Borromean windows of AABC and its parts, in hollow wells

Particles move in the three-dimensional continuum at zero total momentum, with H = Σkᵢpᵢ² + gΣxᵢⱼ v(rᵢⱼ), p = −i∇ and v(r) = −r² exp(−r). Here k = ħ²/2m is 1/5 for A, 1 for B and 1/3 for C, and x is 0 for AA, 1 for AB, 0.44 for AC and 1.1 for BC. Like particles are bosons. For AAB, AAC, ABC and AABC, numbered as written, bound the critical g above which H has negative spectrum. Which can be bound while none of their parts is?

Bounds are rounded outwards (lower ones down, upper ones up), which can only narrow a proved window. The table's ratios come from the printed bounds, and are also rounded outwards.

Counting nodes at zero energy shows that p² + gv first binds at g₀ ∈ [0.21685, 0.21686]. So a pair binds at g₀(kᵢ + kⱼ)/x, which is in [0.2602, 0.2603] for AB, [0.2628, 0.2629] for AC and [0.2628, 0.2629] for BC.
If the kinetic energy T is at least Σaᵢⱼpᵢⱼ², with each pᵢⱼ conjugate to rᵢⱼ, then H ≥ 0 for g ≤ g₀ min(a/x). The naive shares (kᵢ + kⱼ)/(number of bodies − 1) drop each pair's overall motion, and Hall and Post's (kᵢ + kⱼ)(mᵢ + mⱼ)/Σm do not. Better still, take a simplex with squared edges Dᵢⱼ, put (Dⱼₗ − Dᵢₗ)/2Dᵢⱼ of each spectator's pₗ into pᵢⱼ, match T whenever pᵢ = −pⱼ and the rest vanish, and tune D until a is nearly proportional to x. Shares and their equations are exact rationals, used unrounded, and decimals of a/x are rounded down. In the other direction, a trial state has negative energy above g = ⟨T⟩/⟨−Σxv⟩.

AAB. For AB, the naive a/x = 3/5 gives 0.1301, and Hall and Post's 0.6545 gives 0.1419. Edges D₁₂ = 24 and D₁₃ = 26 give p₁₂ = (p₁ − p₂)/2 and p₁₃ = (p₁ − p₃)/2 + (1/26)p₂. Matching needs
a₁₂ + 0.4260 a₁₃ ≈ 0.4
(1/4) a₁₂ + 1.2899 a₁₃ ≈ 1.2
so T = 0.004 p₁₂² + 0.9295 (p₁₃² + p₂₃²). Now a/x ≥ 0.9295, and nothing binds up to 0.2015. A Gaussian with ⟨r²⟩ ≈ (51.9, 56.1) has ⟨T⟩ ≤ 0.07479 and ⟨Σxv⟩ ≤ −0.2545, so its energy is negative from g = 0.2939.

AAC. For AC, the naive a/x = 20/33 gives 0.1314, and Hall and Post's 0.7459 gives 0.1617. Edges D₁₂ = 35 and D₁₃ = 27 give p₁₂ = (p₁ − p₂)/2 and p₁₃ = (p₁ − p₃)/2 − (4/27)p₂. Matching needs
a₁₂ + 0.8402 a₁₃ ≈ 0.4
(1/4) a₁₂ + 1.1238 a₁₃ ≈ 0.5333
so T ≈ 0.001551 p₁₂² + 0.4742 (p₁₃² + p₂₃²). Now a/x ≥ 1.077, and nothing binds up to 0.2335. A Gaussian with ⟨r²⟩ ≈ (72.8, 56.1) has ⟨T⟩ ≤ 0.03812 and ⟨Σxv⟩ ≤ −0.1119, so its energy is negative from g = 0.3407.

ABC. For AB, AC and BC, the naive a/x = (3/5, 20/33, 20/33) gives 0.1301, and Hall and Post's (4/5, 1.077, 0.5387) gives only 0.1168. Edges D₁₂ = 40, D₁₃ = 28 and D₂₃ = 43 give p₁₂ = (p₁ − p₂)/2 + (3/16)p₃, p₁₃ = (p₁ − p₃)/2 + (3/56)p₂ and p₂₃ = (p₂ − p₃)/2 − (6/43)p₁. Matching needs
a₁₂ + 0.1993 a₁₃ + 0.4090 a₂₃ ≈ 1.2
0.0977 a₁₂ + a₁₃ + 0.1299 a₂₃ ≈ 0.5333
0.4727 a₁₂ + 0.3064 a₁₃ + a₂₃ ≈ 1.333
so T ≈ 0.7799 p₁₂² + 0.3456 p₁₃² + 0.8588 p₂₃². Now a/x ≥ (0.7798, 0.7854, 0.7807), and nothing binds up to 0.1690. A Gaussian with ⟨r²⟩ ≈ (58.5, 43.7, 62.6) has ⟨T⟩ ≤ 0.07876 and ⟨Σxv⟩ ≤ −0.3182, so its energy is negative from g = 0.2476.

AABC. For AB, AC and BC, the naive a/x = (2/5, 0.4040, 0.4040) gives 0.0867, and Hall and Post's (18/35, 0.6926, 0.3463) gives only 0.0750. Edges D₁₂ = 80, D₁₃ = 95, D₁₄ = 72 and D₃₄ = 94 give p₁₂ = (p₁ − p₂)/2, p₁₃ = (p₁ − p₃)/2 + (3/38)p₂ + (11/95)p₄, p₁₄ = (p₁ − p₄)/2 − (1/18)p₂ − (1/144)p₃ and p₃₄ = (p₃ − p₄)/2 − (23/188)(p₁ + p₂). Matching needs
a₁₂ + 0.3546 a₁₃ + (50/81) a₁₄ ≈ 0.4
(1/4) a₁₂ + 1.3352 a₁₃ + 0.2594 a₁₄ + 0.3873 a₃₄ ≈ 1.2
(1/4) a₁₂ + 0.1490 a₁₃ + (97/81) a₁₄ + 0.1426 a₃₄ ≈ 0.5333
0.7584 a₁₃ + 0.4862 a₁₄ + a₃₄ ≈ 1.333
so T ≈ 0.0006738 p₁₂² + 0.6371 (p₁₃² + p₂₃²) + 0.2810 (p₁₄² + p₂₄²) + 0.7136 p₃₄². Now a/x ≥ (0.6370, 0.6385, 0.6487), and nothing binds up to 0.1381. A Gaussian with ⟨r²⟩ ≈ (51.5, 59.9, 47.1, 59.8) has ⟨T⟩ ≤ 0.1017 and ⟨Σxv⟩ ≤ −0.5019, so its energy is negative from g = 0.2027.

Sums of correlated Gaussians (their number and time in brackets) give upper bounds. The last column is the critical g relative to the g at which one of the cluster's pairs first binds, so it is at most 1.
cluster | critical g ≥ | ≤, small basis | ≤, large basis | ratio
AAB | 0.2015 | 0.2349 (8, 0.1 s) | 0.2342 (32, 1.8 s) | [0.774, 0.901]
AAC | 0.2335 | 0.2583 (8, 0.2 s) | 0.2567 (32, 1.4 s) | [0.888, 0.977]
ABC | 0.1690 | 0.2044 (8, 0.1 s) | 0.2024 (32, 1.0 s) | [0.649, 0.778]
AABC | 0.1381 | 0.1750 (10, 0.4 s) | 0.1741 (48, 8.2 s) | [0.530, 0.670]
AAB is bound with no bound part for 0.2342 < g ≤ 0.2602. AAC is bound with no bound part for 0.2567 < g ≤ 0.2628. ABC is bound with no bound part for 0.2024 < g ≤ 0.2602. AABC has negative spectrum before any pair does, but ABC is only excluded up to 0.1690, so which of them binds first is undecided.